Casimir bounds for Cr₁₄ as a polyhedron of 15 triangles and 3 pentagons

All 14 sites are Cr³⁺ (s = 3/2). H = Σ J Sᵢ·Sⱼ over 30 bonds (model values, cm⁻¹):
J = 10 on the path 1–2–…–14, 1–4, 1–10, 2–4, 2–13, 2–14, 3–6, 4–6, 4–10, 5–10, 6–8, 7–12, 7–14, 8–12, 9–11, 9–12, 11–13, 12–14
Bound E₀, the lowest of its 2.7×10⁸ energies, by splitting H into solvable pieces.

Bounds, including those in the coupled state's steps, are rounded outwards (lower ones down, upper ones up). Gaps, the slack and its shares come from the printed numbers.

If H is a sum of pieces, E₀ is at least the sum of their lowest eigenvalues. S(A) sums the spins on the sites A, so S(A)² = Σ s(s+1) + 2Σ Sᵢ·Sⱼ. Two such spins of sizes a and b, coupled to c (written a ⊗ b → c), have S(A)·S(B) = [c(c+1) − a(a+1) − b(b+1)]/2. Images are under the 6 symmetries generated by (2 10)(3 5)(7 8)(9 14)(11 13) and (1 3 5)(2 6 10)(7 9 13)(8 11 14).

Minimizing each bond, E₀ ≥ −30×10×(3/2)×(3/2 + 1) = −1125. That would need S₄·S(1,2,3,5,6,10) = −6×3.75 = −22.5, below its minimum −15.

A star is a site with some of its neighbours. A linear program shares the couplings among stars:
  5 S₄·S(1,2,3,5,6,10) ≥ −5×(3/2)×(9 + 1) = −75
  5 S₁₂·S(7,8,9,11,13,14) ≥ −5×(3/2)×(9 + 1) = −75
  5 S₂·S(1,3,4,13,14) ≥ −5×(3/2)×(15/2 + 1) = −63.75; likewise S₆·S(3,4,5,7,8) and S₁₀·S(1,4,5,9,11)
  5 S₇·S(6,8,12,14) ≥ −5×(3/2)×(6 + 1) = −52.5 [6 images]
  5 S₁·S(2,4,10) ≥ −5×(3/2)×(9/2 + 1) = −41.25; likewise S₃·S(2,4,6) and S₅·S(4,6,10)
Pairs in several pieces get their full J: 2×5 = 10 on 1–2, 1–4, 2–4, 2–13, 7–8, 7–12, 7–14 (and pairs equivalent by symmetry). So E₀ ≥ −75 − 75 − 3×63.75 − 6×52.5 − 3×41.25 = −780. No weights do better: ⟨Sᵢ·Sⱼ⟩ = −2.875 on 1–2; −2.5 on 1–4, 2–4, 7–12; −2.25 on 2–13, 7–14; −3.5 on 7–8 (and images) obeys all such inequalities at this energy. But it makes S(7,8,12)² = 11.25 + 2×(−3.5 − 2×2.5) = −5.75, below its minimum 0.75.

Adding triangles:
  5 S₁·S(2,10) ≥ −5×(3/2)×(3 + 1) = −30; likewise S₃·S(2,6) and S₅·S(6,10)
  2.5 S(1,2,4)² ≥ 2.5×(1/2)×(3/2) = 1.875; likewise S(1,4,10)², S(2,3,4)², S(3,4,6)², S(4,5,6)² and S(4,5,10)²
  5 S(2,13,14)² ≥ 5×(1/2)×(3/2) = 3.75; likewise S(6,7,8)² and S(9,10,11)²
  5 S(7,12,14)² ≥ 5×(1/2)×(3/2) = 3.75; likewise S(8,9,12)² and S(11,12,13)²
Pairs in several pieces get their full J: 2×5 = 10 on 1–2, 1–4, 2–4 (and pairs equivalent by symmetry). Subtract the squares' s(s+1) terms, 135×3.75 = 506.25. So E₀ ≥ −3×30 + 6×1.875 + 3×3.75 + 3×3.75 − 506.25 = −562.5. Bicliques such as S(1,3)·S(2,4) gain nothing.

Any state's mean energy bounds E₀ from above. A collinear state with 2, 6, 10, 12 down frustrates 1–4, 3–4, 4–5, 7–8, 7–14, 8–9, 9–11, 11–13, 13–14 and gives −21×22.5 + 9×22.5 = −270. In a coupled state Sᵢ acts as gᵢS(A) (projection theorem), with g = 1 at first. Joining A to B adds the energy K times the product S(A)·S(B), where K = Σ J gᵢgⱼ over the bonds between them:
  Align S(1,3,5) to 9/2: g = 1/3.
  Align S(2,6,10) to 9/2: g = 1/3.
  Align S(7,9,13) to 9/2: g = 1/3.
  Align S(8,11,14) to 9/2: g = 1/3.
  S(7,9,13) with S(8,11,14), 9/2 ⊗ 9/2 → 4: product (20 − 24.75 − 24.75)/2 = −14.75, K = 6×10×(1/3)×(1/3) = 20/3, energy −295/3; g scales by 1/2 and 1/2.
  S(1,3,5) with S₄, 9/2 ⊗ 3/2 → 4: product (20 − 24.75 − 3.75)/2 = −4.25, K = 3×10×(1/3) = 10, energy −42.5; g scales by (24.75 − 4.25)/20 = 41/40 and −1/40.
  S(7,8,9,11,13,14) with S₁₂, 4 ⊗ 3/2 → 5/2: product (8.75 − 20 − 3.75)/2 = −7.5, K = 6×10×(1/6) = 10, energy −75; g scales by (20 − 7.5)/8.75 = 10/7 and −3/7.
  S(1,3,4,5) with S(7,8,9,11,12,13,14), 4 ⊗ 5/2 → 13/2: product (48.75 − 20 − 8.75)/2 = 10, K = 0, energy 0; g scales by (20 + 10)/48.75 = 8/13 and 5/13.
  S(1,3,4,5,7,8,9,11,12,13,14) with S(2,6,10), 13/2 ⊗ 9/2 → 2: product (6 − 48.75 − 24.75)/2 = −33.75, K = 6×10×(41/195)×(1/3) + 3×10×(−1/65)×(1/3) + 6×10×(25/273)×(1/3) = 1606/273, energy < −198.54.
So E₀ ≤ −295/3 − 42.5 − 75 − 198.54 < −414.37, with S = 2.

method | certified E₀ | relative gap to −436.63
30 bonds | ≥ −1125.00 | 158%
+ 270 stars | ≥ −780.00 | 79%
+ 15 triangles | ≥ −562.50 | 29%
+ 15 bicliques | ≥ −562.50 | 29%
+ mixtures of S(A)², S(B)², S(A)·S(B) on pairs, ≤ 6 connected sites, stars or bicliques (0.4 s) | ≥ −488.52 | 12%
SDP, ⟨O†O⟩ ≥ 0 for O linear in the spins (21 moments, <0.1 s) | ≥ −590.63 | 35%
SDP, O quadratic (772 moments, 1 s) | ≥ −446.93 | 2.4%
collinear | ≤ −270.00 | 38%
coupled | ≤ −414.37 | 5.1%
matrix-product state (80 multiplets kept, S = 2, 5 s) | ≤ −436.63 | 0

Uncertified ⟨Sᵢ·Sⱼ⟩, averaged over images, in the matrix-product state (coupled state in brackets): −2.31 (−2.37) on 1–2, −1.42 (−1.42) on 1–4, −0.19 (0.17) on 2–4, −1.24 (−1.03) on 2–13, −1.65 (−1.64) on 7–8, −1.21 (−1.25) on 7–12, −1.78 (−1.64) on 7–14. The last split's slack, −436.63 + 562.5 = 125.87, divides among its pieces by how far their means in that state (from unrounded correlations) exceed their minima:
piece | mean | minimum | share with images
2.5 S(1,2,4)² | 8.55 | 1.875 | 32%
5 S(2,13,14)² | 15 | 3.75 | 27%
5 S(7,12,14)² | 14.3 | 3.75 | 25%
5 S₁·S(2,10) | −23.1 | −30 | 16%